Cutting planes from counting electrons and coupling spins: three empty orbitals and three lone pairs of the cation [C+]#CN with its C1–C2 bond stretched to 3.05 Å

The cation C₂H₂N⁺ (SMILES [C+]#CN, with its heavy atoms numbered from the left), with its C1–C2 bond stretched from 1.24 to 3.05 Å. Its heavy atoms lie in the xy plane. We keep 6 electrons in 6 localized RHF/cc-pVDZ orbitals, and freeze the other 14. Filled in the mean field: 1 = sp(C2), 2 = s(C1), 3 = pz(C1). Empty: 4 = pz(C2), 5 = p(C1), 6 = p′(C1).

H = Σ h_pq E_pq + ½ Σ (pq|rs)(E_pq E_rs − δ_qr E_ps), where E_pq = a_p†a_q + b_p†b_q, and a and b annihilate up and down electrons. Our bounds are for this finite model, defined by these rounded integrals, with h_pq = h_qp, (pq|rs) = (qp|rs) = (rs|pq) and all others zero. All energies are in millihartree.
h11 = −2307, h22 = −2791, h33 = −2387, h44 = −1898, h55 = −2455, h66 = −2476, h12 = −14, h15 = 6, h16 = 18, h25 = 21, h26 = 69, h34 = 53, h56 = −6
(11|11) = 664, (11|22) = 194, (11|33) = 191, (11|44) = 566, (11|55) = 189, (11|66) = 200, (22|22) = 578, (22|33) = 544, (22|44) = 176, (22|55) = 571, (22|66) = 573, (33|33) = 552, (33|44) = 175, (33|55) = 521, (33|66) = 522, (44|44) = 598, (44|55) = 172, (44|66) = 179, (55|55) = 610, (55|66) = 549, (66|66) = 613
(13|13) = 1, (14|14) = 98, (16|16) = 3, (23|23) = 113, (24|24) = 1, (25|25) = 118, (26|26) = 118, (34|34) = 8, (35|35) = 29, (36|36) = 29, (46|46) = 1, (56|56) = 31
(11|12) = −4, (11|15) = 8, (11|16) = 28, (11|25) = −9, (11|26) = −32, (11|34) = 35, (11|56) = 3, (22|15) = −4, (22|16) = −14, (22|25) = −2, (22|26) = −4, (22|34) = −41, (33|15) = −4, (33|16) = −12, (33|26) = −1, (33|34) = −42, (44|12) = −4, (44|15) = 7, (44|16) = 23, (44|25) = −8, (44|26) = −24, (44|34) = 38, (44|56) = 3, (55|15) = −5, (55|16) = −13, (55|25) = 2, (55|34) = −39, (55|56) = 1, (66|12) = 1, (66|15) = −4, (66|16) = −15, (66|25) = 1, (66|26) = 3, (66|34) = −39
(12|16) = −1, (12|25) = −1, (12|26) = −4, (13|14) = 10, (13|36) = −1, (13|46) = 1, (14|23) = 4, (14|24) = −2, (14|36) = −1, (14|45) = 2, (14|46) = 6, (15|16) = 1, (15|25) = −1, (15|34) = 1, (15|56) = −1, (16|34) = 3, (23|24) = −12, (23|35) = 1, (23|46) = −1, (25|34) = −1, (25|56) = 1, (26|34) = −3, (26|56) = 1, (35|45) = −3, (36|46) = −3

How far can a lower bound on the energy E of the lowest singlet be raised by linear inequalities that can be derived by hand, with no new matrix conditions? The variational 2-RDM (two-electron reduced density matrix) lower bound, or bootstrap, is a semidefinite program. Its unknowns are the one- and two-body moments (expectation values), and it minimizes ⟨H⟩ under conditions that the true state meets. The moments that it finds, the minimizer, need not be those of any state. They can be taken real, and averaged over spin rotations and the changes of orbitals' signs that leave H unchanged. We start with the sum rules ⟨N⟩ = 6, ⟨E_pq N⟩ = 6⟨E_pq⟩ and ⟨S²⟩ = 0, and with ⟨O†O⟩ ≥ 0 for every O that removes two electrons (the P condition), adds two (Q) or moves one (G). At each step we try several further conditions, and keep the cheapest that gains at least half as much as the best.

For orbital 1, say, n1 = E11, m1 = 2 − n1, S1 is its spin, and z1, s1 and d1 project on zero, single and double occupation. A configuration lists the number of electrons in each orbital. The upper bound comes from a truncated configuration-interaction (CI) trial state, here CI with no singly occupied orbital (DOCI), at −9746.302. Its main configurations, with their weights rounded down, are 222000 77.6%, 220020 13.0%, 220002 4.5%, 022200 1.9%, 202002 0.98%, 200022 0.77%. We build several such states with the help of full CI, which is affordable here, and pick one with a small error. Full CI also guides the search, by showing how much is left to gain. Numbers are computed in floating point unless they are called proved. Proved bounds are rounded outwards. Unproved energies and gains can be off by 1 in their last digit, as we round them so that they add up. Working uses the printed numbers, an expectation value given without working uses the unrounded moments, and a 0 may be a small number rounded.

Step 1. P, Q and G give −9766.591, which leaves a gap of 20.289. We show a few of the moments, rounded, in units of 10⁻³. We mostly pick ones that differ a lot from the trial state's, or that a test below depends on.
moment | meaning | trial state | minimizer
d4 | pz(C2) doubly occupied | 25 | 27
m3 | holes in pz(C1) | 376 | 1100
z2 | s(C1) empty | 24 | 35
m1n4 | holes in sp(C2) times electrons in pz(C2) | 98 | 295
S2·S4 | spin correlation of s(C1) and pz(C2) | 0 | −26
S3·S5 | spin correlation of pz(C1) and p(C1) | 0 | −365
E32² | a pair from s(C1) to pz(C1) | 101 | −44
Against the trial state, the minimizer changes the terms of H that move no electrons by −16.69. Among the others, it saves most on moving a pair from s(C1) to pz(C1) (−16.40), then an electron from pz(C1) to pz(C2) (−9.85).

To find the numbered tests, we scan thousands of simple inequalities at the minimizer, and pick a few that it breaks, favouring short ones with a large estimated gain. For contrast, we sometimes add one that it meets.

(1) The spin of pz(C2) can couple to s(C1) only while that holds one electron, and S2·S4 is −¾ in a singlet and ¼ in a triplet. So S2·S4 ≥ −¾ s2.
⟨¾ s2 + S2·S4⟩ = ¾(6) + (−26) = −21.5, which is impossible. The trial state gives 0.

(2) An odd number of electrons in sp(C2) leaves a net spin. With Y = m1 − 2 n4 + 1 and T = S1 + 2 S2, Y + 2Tz is odd, so its square is at least 1, and averaging over rotations gives 3Y² + 4T² ≥ 3.
⟨Y²⟩ = ⟨1 + 3 m1 + 2 z1 + 8 d4 − 4 m1n4⟩ = 1000 + 3(155) + 2(34) + 8(27) − 4(295) = 569
⟨T²⟩ = ⟨¾ s1 + 3 s2 + 4 S1·S2⟩ = ¾(87) + 3(6) + 4(−8) ≈ 51
⟨3Y² + 4T² − 3⟩ = 3(569) + 4(51) − 3000 = −1089, which is impossible. The trial state gives 1.

(3) X = n4 − m1, the electrons in sp(C2) and pz(C2) less 2, takes integer values, so X² ≥ X.
⟨X⟩ = ⟨n4 − m1⟩ = 397 − 155 = 242
⟨X²⟩ = ⟨m1 + n4 + 2 z1 + 2 d4 − 2 m1n4⟩ = 155 + 397 + 2(34) + 2(27) − 2(295) = 84
⟨½X(X − 1)⟩ = ½(84) − ½(242) = −79, which is impossible. The trial state gives 0.

(4) Let F be the part of H on s(C1) and p′(C1), with the mean field of electrons outside (2 in orbital 1, 2 in orbital 3), which makes h22 = −1428, h66 = −1064 and h26 = 4.
Diagonalizing it for each number of electrons and spin that can occur there, and rounding down to eighths, shows that F is at least: (0, 0) 0, (1, ½) −1428.125, (2, 0) −2295.875, (2, 1) −2037, (3, ½) −2314.125, (4, 0) −1737.
With X = n2 + n6 − 2 and T = S2 + S6, it follows that F ≥ L = −2295.875 − 443 X + 352 X² + 96 T². This is a subsystem constraint.
As plain numbers, the minimizer has ⟨F⟩ = −2275.48, ⟨X⟩ = 0.1356, ⟨X²⟩ = 0.1866 and ⟨T²⟩ = 0.1348, so ⟨F − L⟩ = −2275.48 + 2295.875 + 443(0.1356) − 352(0.1866) − 96(0.1348) ≈ 1.84, so it holds. The trial state gives 3.58.

A triangle inequality says that the probabilities of an occupation pattern on three spin orbitals and of its opposite have a nonnegative sum.
A condition's cost is its number of Lagrange multipliers: one for an equation or inequality, and r(r + 1)/2 for each spin block with r rows, which makes 2034 for P, Q and G. Its gain is the rise in the bound when we add it and solve again.
condition | cost | gain
(1) alone | 1 | 1.634
(2) alone | 1 | 9.658
(3) alone | 1 | 14.584
(3) for every choice of orbitals | 15 | 14.584
(1) for every choice of orbitals | 30 | 2.318
(2) for every choice of orbitals | 120 | 9.658
all triangle inequalities | 440 | 12.392
We keep (3) alone, and the gap falls to 5.705.

Step 2. The unit is now 10⁻⁴.
moment | meaning | trial state | minimizer
z2 | s(C1) empty | 244 | 295
m2n6 | holes in s(C1) times electrons in p′(C1) | 724 | 1165
S3·S4 | spin correlation of pz(C1) and pz(C2) | 0 | −560
S3·S5 | spin correlation of pz(C1) and p(C1) | 0 | −2730
E43 | an electron from pz(C1) to pz(C2) | 0 | 1145

(5) The spin of s(C1) can't pair fully with sp(C2) and pz(C2) at once. They have spin j ≤ 1, and its product with a spin ½ is at least −(j + 1)/2. So S2·(S1 + S4) ≥ −s2.
⟨s2 + S1·S2 + S2·S4⟩ = 13 + (−24) + (−29) = −40, which is impossible. The trial state gives 0.

(6) An odd number of electrons in s(C1), p(C1) and p′(C1) leaves a net spin. With Y = m2 − n5 − n6 + 1 and T = S2 + S5 + S6, Y + 2Tz is odd, so 3Y² + 4T² ≥ 3.
⟨Y²⟩ = ⟨1 + 3 m2 − n5 − n6 + 2 z2 + 2 d5 + 2 d6 − 2 m2n5 − 2 m2n6 + 2 n5n6⟩ = 10000 + 3(604) − 5128 − 1816 + 2(295) + 2(773) + 2(380) − 2(842) − 2(1165) + 2(167) = 4084
⟨T²⟩ = ⟨¾ s2 + ¾ s5 + ¾ s6 + 2 S2·S5 + 2 S2·S6 + 2 S5·S6⟩ = ¾(13) + ¾(3581) + ¾(1057) + 2(38) + 2(−14) + 2(−119) ≈ 3298
⟨3Y² + 4T² − 3⟩ = 3(4084) + 4(3298) − 30000 = −4556, which is impossible. The trial state gives 0.1.

(7) W = 2 S3·S4 − S1·S4 vanishes unless pz(C2) has an unpaired electron. If only orbital 3 has one too, W ≥ −3/2, and if only 1 has, W ≥ −¼. If both have, W is ¼ in the quartet and −¼ ± ½√7 in the doublets. So, rounding down, W ≥ −(13/8) s4.
⟨(13/8) s4 + 2 S3·S4 − S1·S4⟩ = (13/8)(457) + 2(−560) − 38 ≈ −415, which is impossible. The trial state gives 0.

condition | cost | gain
(5) alone | 1 | 0.229
(6) alone | 1 | 1.001
(7) alone | 1 | 0.096
(2) alone | 1 | 0.000
(6) for every choice of orbitals | 20 | 1.001
(5) for every choice of orbitals | 60 | 0.377
(7) for every choice of orbitals | 120 | 0.465
all triangle inequalities | 440 | 1.428
The last addition has cut the gain of (2) from 9.658 to 0.000. We keep (6) alone, and the gap falls to 4.704.

Step 3.
moment | meaning | trial state | minimizer
z2 | s(C1) empty | 244 | 278
S2·S3 | spin correlation of s(C1) and pz(C1) | 0 | 57
S2·S4 | spin correlation of s(C1) and pz(C2) | 0 | −57
S3·S5 | spin correlation of pz(C1) and p(C1) | 0 | −1826
E43 | an electron from pz(C1) to pz(C2) | 0 | 929

(8) W = 2 S2·S4 − S2·S3 vanishes unless s(C1) has an unpaired electron. If only orbital 4 has one too, W ≥ −3/2, and if only 3 has, W ≥ −¼. If both have, W is ¼ in the quartet and −¼ ± ½√7 in the doublets. So, rounding down, W ≥ −(13/8) s2.
⟨(13/8) s2 + 2 S2·S4 − S2·S3⟩ = (13/8)(21) + 2(−57) − 57 ≈ −137, which is impossible. The trial state gives 0.

(9) The spin of pz(C1) can couple to s(C1) only while that holds one electron. So S2·S3 ≤ ¼ s2.
⟨¼ s2 − S2·S3⟩ = ¼(21) − 57 ≈ −52, which is impossible. The trial state gives 0.

(10) The spin of s(C1) can't pair fully with sp(C2), pz(C2) and p′(C1) at once. They have spin j ≤ 3/2. So S2·(S1 + S4 + S6) ≥ −(5/4) s2.
⟨(5/4) s2 + S1·S2 + S2·S4 + S2·S6⟩ = (5/4)(21) + (−34) + (−57) + (−5) ≈ −70, which is impossible. The trial state gives 0.

condition | cost | gain
(8) alone | 1 | 0.180
(9) alone | 1 | 0.064
(10) alone | 1 | 0.253
(8), (9) and (10) | 3 | 0.266
(9) for every choice of orbitals | 30 | 0.359
(8) for every choice of orbitals | 120 | 0.392
(7) for every choice of orbitals | 120 | 0.392
all triangle inequalities | 440 | 0.427
We keep (10) alone, and the gap falls to 4.451.

Step 4.
moment | meaning | trial state | minimizer
z2 | s(C1) empty | 244 | 279
S1·S6 | spin correlation of sp(C2) and p′(C1) | 0 | −185
S3·S5 | spin correlation of pz(C1) and p(C1) | 0 | −1320
S3·S6 | spin correlation of pz(C1) and p′(C1) | 0 | −906
E43 | an electron from pz(C1) to pz(C2) | 0 | 748
Against the trial state, the minimizer changes the terms of H that move no electrons by +2.49. Among the others, it saves most on moving an electron from pz(C1) to pz(C2) (−5.01), then a pair from s(C1) to pz(C1) (−2.56), then a pair from sp(C2) to pz(C2) (−2.09).

(11) The spin of p′(C1) can couple to sp(C2) only while that holds one electron. So S1·S6 ≥ −¾ s1.
⟨¾ s1 + S1·S6⟩ = ¾(149) + (−185) ≈ −73, which is impossible. The trial state gives 0.

(12) An odd number of electrons in p′(C1) leaves a net spin. With Y = n6 − 1 and T = 2 S2 − S6, Y + 2Tz is odd, so 3Y² + 4T² ≥ 3.
⟨Y²⟩ = ⟨1 − n6 + 2 d6⟩ = 10000 − 2253 + 2(469) = 8685
⟨T²⟩ = ⟨3 s2 + ¾ s6 − 4 S2·S6⟩ = 3(9) + ¾(1314) − 4(23) = 920.5
⟨3Y² + 4T² − 3⟩ = 3(8685) + 4(920.5) − 30000 = −263, which is impossible. The trial state gives 0.

(13) An orbital that is empty or doubly occupied acts as a spin ½ (Anderson's pseudospin), which adding a pair flips. W = ¼[(n2 − 1)(n3 − 1) + (E23² + E32²)] is a product of the pseudospins of s(C1) and pz(C1). It is ¼ or −¾ if neither is singly occupied, and otherwise 0. So W ≤ ¼(1 − s3).
⟨¼(1 − s3) − W⟩ = ⟨¼ m2 + ½ z3 − ¼ m2m3 − ½ E32²⟩ = ¼(566) + ½(1086) − ¼(696) − ½(784) = 118.5, so it holds. The trial state gives 475.

condition | cost | gain
(11) alone | 1 | 0.021
(12) alone | 1 | 0.060
(11) and (12) | 2 | 0.083
(11) for every choice of orbitals | 30 | 0.125
(12) for every choice of orbitals | 30 | 0.061
(13) for every choice of orbitals | 30 | 0.000
(8) for every choice of orbitals | 120 | 0.139
all triangle inequalities | 440 | 0.202
We keep (11) for every choice of orbitals, and the gap falls to 4.326.

Step 5.
moment | meaning | trial state | minimizer
m1n4 | holes in sp(C2) times electrons in pz(C2) | 985 | 1336
m3n4 | holes in pz(C1) times electrons in pz(C2) | 184 | 1044
S3·S5 | spin correlation of pz(C1) and p(C1) | 0 | −1412
S3·S6 | spin correlation of pz(C1) and p′(C1) | 0 | −719
E43 | an electron from pz(C1) to pz(C2) | 0 | 701

(14) An odd number of electrons in sp(C2), pz(C1) and pz(C2) leaves a net spin. With Y = m1 + m3 − n4 − 1 and T = S1 − S3 − S4, Y + 2Tz is odd, so 3Y² + 4T² ≥ 3.
⟨Y²⟩ = ⟨1 − m1 − m3 + 3 n4 + 2 z1 + 2 z3 + 2 d4 + 2 m1m3 − 2 m1n4 − 2 m3n4⟩ = 10000 − 710 − 5371 + 3(866) + 2(300) + 2(1185) + 2(326) + 2(786) − 2(1336) − 2(1044) = 6951
⟨T²⟩ = ⟨¾ s1 + ¾ s3 + ¾ s4 − 2 S1·S3 − 2 S1·S4 + 2 S3·S4⟩ = ¾(109) + ¾(3002) + ¾(213) − 2(45) − 2(12) + 2(−160) = 2059
⟨3Y² + 4T² − 3⟩ = 3(6951) + 4(2059) − 30000 = −911, which is impossible. The trial state gives 0.1.

condition | cost | gain
(14) alone | 1 | 0.047
(14) for every choice of orbitals | 60 | 0.077
(8) for every choice of orbitals | 120 | 0.016
all triangle inequalities | 440 | 0.077
We keep (14) alone, and the gap falls to 4.279.

Erdahl's T1 condition is ⟨O†O + OO†⟩ ≥ 0 for any sum O of products of three annihilators. The three-body terms cancel. T2 is like T1, but for products of a creator followed by two annihilators. T2′ extends T2 by letting each of its two squares add its own single annihilators, on any of the same orbitals, to O.
These five additions cost 34, and close 79% of the gap. Leaving out each addition in turn would lose 13.626, 0.352, 0.033, 0.111 and 0.047. For comparison, P, Q and G would leave 3.231 with all of T1 at a cost of 2695, or 10.200 with all of T2′ at a cost of 30201. On top of all of T2′, our inequalities would still gain 9.158, so it doesn't imply them all.

For the conditions that we kept, the Lagrange multipliers write H as a constant plus terms with nonnegative expectation values (a sum-of-squares certificate, too long to print). Rounding them and the trial state, checking in exact arithmetic and rounding the result outwards proves −9750.581 ≤ E ≤ −9746.301.
Evaluating the certificate in the trial state shows where the remaining gap is, rounded so as to add up: 0.918 in P, 0.685 in Q, 2.658 in G and 0.018 in (3). The other conditions have under 0.001 each. Full CI gives −9746.990, so 0.688 of the gap is the trial state's own error.